Bottom of the lowest band, from local energies, in a hexagonal lattice with space group P6̄

A particle in the infinite continuum has H = −∇² + V, where

V = −0.8 C₁ + 0.4 C₂ + 0.1 C₃
C₁ = cos z
C₂ = [sin x − sin y − sin(x − y)] cos z
C₃ = sin(2x − y) − sin(x − 2y) − sin(x + y)

The coordinates are the phases bᵢ·r of the cell's reciprocal basis, so ∇² = ∂x² + ∂x∂y + ∂y² + 0.25∂z², with energies in units of ħ²b₁²/2m. Reciprocal vectors G = (h, j, l) have integer entries, and |G|² = h² + hj + j² + 0.25l². Bound the least energy E₀, which is measured from V's mean.

Bounds are rounded outwards (lower ones down, upper ones up). Percentages come from the printed numbers.

Term by term V ≥ −(0.8×1 + 0.4×3 + 0.1×3) = −2.3, and subdividing the cell proves V ≥ v = −1.84. To improve on E₀ ≥ −1.84, write H = (∇ + ∇S)†·(∇ + ∇S) + ε, with S real and periodic. Here ε = V + ∇²S − |∇S|² is the local energy of exp(−S). The first term is nonnegative and annihilates exp(−S), so min ε ≤ E₀ ≤ max ε (Barta).

Build S from C₁, C₂ and C₃. Each symmetrized wave C below has −∇²C = tC, so its coefficient in ∇Cᵢ·∇Cⱼ is that in CᵢCⱼ times (tᵢ + tⱼ − t)/2.

wave | t | size at most
C₁ | 0.25 | 1
C₂ | 1.25 | 3
C₃ | 3 | 3
C₄ = cos x + cos y + cos(x − y) | 1 | 3
C₅ = sin x − sin y − sin(x − y) | 1 | 3
C₆ = cos 2z | 1 | 1
C₇ = [cos x + cos y + cos(x − y)] cos 2z | 2 | 3
C₈ = [sin x − sin y − sin(x − y)] cos 2z | 2 | 3
C₉ = cos(2x − y) + cos(x − 2y) + cos(x + y) | 3 | 3
C₁₀ = [sin(2x − y) − sin(x − 2y) − sin(x + y)] cos z | 3.25 | 3
C₁₁ = cos 2x + cos 2y + cos(2x − 2y) | 4 | 3
C₁₂ = [cos(2x − y) + cos(x − 2y) + cos(x + y)] cos 2z | 4 | 3
C₁₃ = [cos 2x + cos 2y + cos(2x − 2y)] cos 2z | 5 | 3
C₁₄ = [cos(3x − y) + cos(2x − 3y) + cos(x + 2y)] cos z | 7.25 | 3
C₁₅ = [cos(3x − 2y) + cos(2x + y) + cos(x − 3y)] cos z | 7.25 | 3
C₁₆ = cos 3x + cos 3y + cos(3x − 3y) | 9 | 3
C₁₇ = cos(4x − 2y) + cos(2x − 4y) + cos(2x + 2y) | 12 | 3

C₁² = 1/2 + (1/2) C₆, so |∇C₁|² = 1/8 − (1/8) C₆
C₁C₂ = (1/2) C₅ + (1/2) C₈, so ∇C₁·∇C₂ = (1/8) C₅ − (1/8) C₈
C₁C₃ = C₁₀, so ∇C₁·∇C₃ = 0
C₂² = 3/4 − (1/2) C₄ + (3/4) C₆ − (1/2) C₇ + (1/2) C₉ − (1/4) C₁₁ + (1/2) C₁₂ − (1/4) C₁₃, so |∇C₂|² = 15/16 − (3/8) C₄ + (9/16) C₆ − (1/8) C₇ − (1/8) C₉ + (3/16) C₁₁ − (3/8) C₁₂ + (5/16) C₁₃
C₂C₃ = −(1/2) C₁₄ + (1/2) C₁₅, so ∇C₂·∇C₃ = (3/4) C₁₄ − (3/4) C₁₅
C₃² = 3/2 − C₉ + C₁₆ − (1/2) C₁₇, so |∇C₃|² = 9/2 − (3/2) C₉ − (3/2) C₁₆ + (3/2) C₁₇

For S = s₁C₁ + s₂C₂ + s₃C₃, ε has mean −0.125 s₁² − 0.9375 s₂² − 4.5 s₃², and its terms include C₁ times −0.8 − 0.25 s₁, C₂ times 0.4 − 1.25 s₂ and C₃ times 0.1 − 3 s₃.

The coefficients −3.2, 0.32 and 1/30 would make ∇²S cancel V. Tuned for a term-by-term estimate, S = 0.29 C₂ + 0.033 C₃ gives
ε = −0.08374425 − 0.8 C₁ + 0.0375 C₂ + 0.001 C₃ + 0.0315375 C₄ − 0.04730625 C₆ + 0.0105125 C₇ + 0.012146 C₉ − 0.01576875 C₁₁ + 0.0315375 C₁₂ − 0.02628125 C₁₃ − 0.014355 C₁₄ + 0.014355 C₁₅ + 0.0016335 C₁₆ − 0.0016335 C₁₇.
The waves add up to at most 1.4421 in size, so E₀ ≥ −1.526.

Tuned for the true minimum, S = −0.92 C₁ + 0.25 C₂ + 0.026 C₃ gives
ε = −0.16743575 − 0.57 C₁ + 0.0875 C₂ + 0.022 C₃ + 0.0234375 C₄ + 0.0575 C₅ + 0.07064375 C₆ + 0.0078125 C₇ − 0.0575 C₈ + 0.0088265 C₉ − 0.01171875 C₁₁ + 0.0234375 C₁₂ − 0.01953125 C₁₃ − 0.00975 C₁₄ + 0.00975 C₁₅ + 0.001014 C₁₆ − 0.001014 C₁₇.
At (0, π, 0), ε ≈ −0.828, and subdivision proves −0.875 ≤ ε ≤ 0.80 everywhere.

Since min ε is concave in S, it can be maximized numerically, and then proved by subdivision. The listed waves join S in order of their terms' sizes in the last ε above. The shortfall is measured from the upper end of −0.6669 ≤ E₀ ≤ −0.6668, which Ritz's method and a Schur complement give in 476 fully symmetric functions (the ground state is positive, so it has that symmetry).

waves in S | rounded coefficients of C₁, C₂, C₃ | E₀ ≥ | relative shortfall | time
C₁, C₂ and C₃ | −0.93, 0.25, 0.026 | −0.875 | 31% | 83 ms
+ C₅, C₈ | −1.4, 0.27, 0.02 | −0.807 | 21% | 0.5 s
+ C₄, C₆, C₁₂ | −1.5, 0.13, 0.03 | −0.758 | 14% | 0.9 s
+ C₉, C₁₁, C₁₃, C₁₄, C₁₅ | −1.6, 0.18, 0.03 | −0.708 | 6.2% | 4.9 s
+ C₇, C₁₀, C₁₆, C₁₇ | −1.6, 0.19, 0.03 | −0.696 | 4.4% | 0.8 s
+ 17 more from the previous row's ε | −1.7, 0.23, 0.03 | −0.680 | 2.0% | 1.3 s

Second-order perturbation theory gives −0.8²×(1/2)/0.25 − 0.4²×(3/4)/1.25 − 0.1²×(3/2)/3 ≈ −1.381, which is provably too low, by about 107% of |E₀|.

Scale V by λ, and compare the first row's bound and relative shortfall with those of the Schur complement on the 12 functions of least t, which lowers λV among the rest to a floor proved afresh for each λ. Barta's bounds use the unrounded coefficients.

λ | E₀ at most | floor of λV | rounded coefficients in S | Barta | Schur
0.25 | −0.073148 | −0.46 | −0.43, 0.082, 0.009 | −0.1211 (66%) | −0.073161 (0.018%)
1 | −0.6668 | −1.84 | −0.93, 0.25, 0.026 | −0.875 (31%) | −0.6739 (1.1%)
4 | −4.60 | −7.36 | −1.9, 0.62, 0.06 | −5.01 (8.9%) | −5.89 (28%)
16 | −23.67 | −29.5 | −3.8, 1.4, 0.13 | −24.20 (2.2%) | −32.0 (35%)

Barta's bound is the higher only at λ = 4 and 16.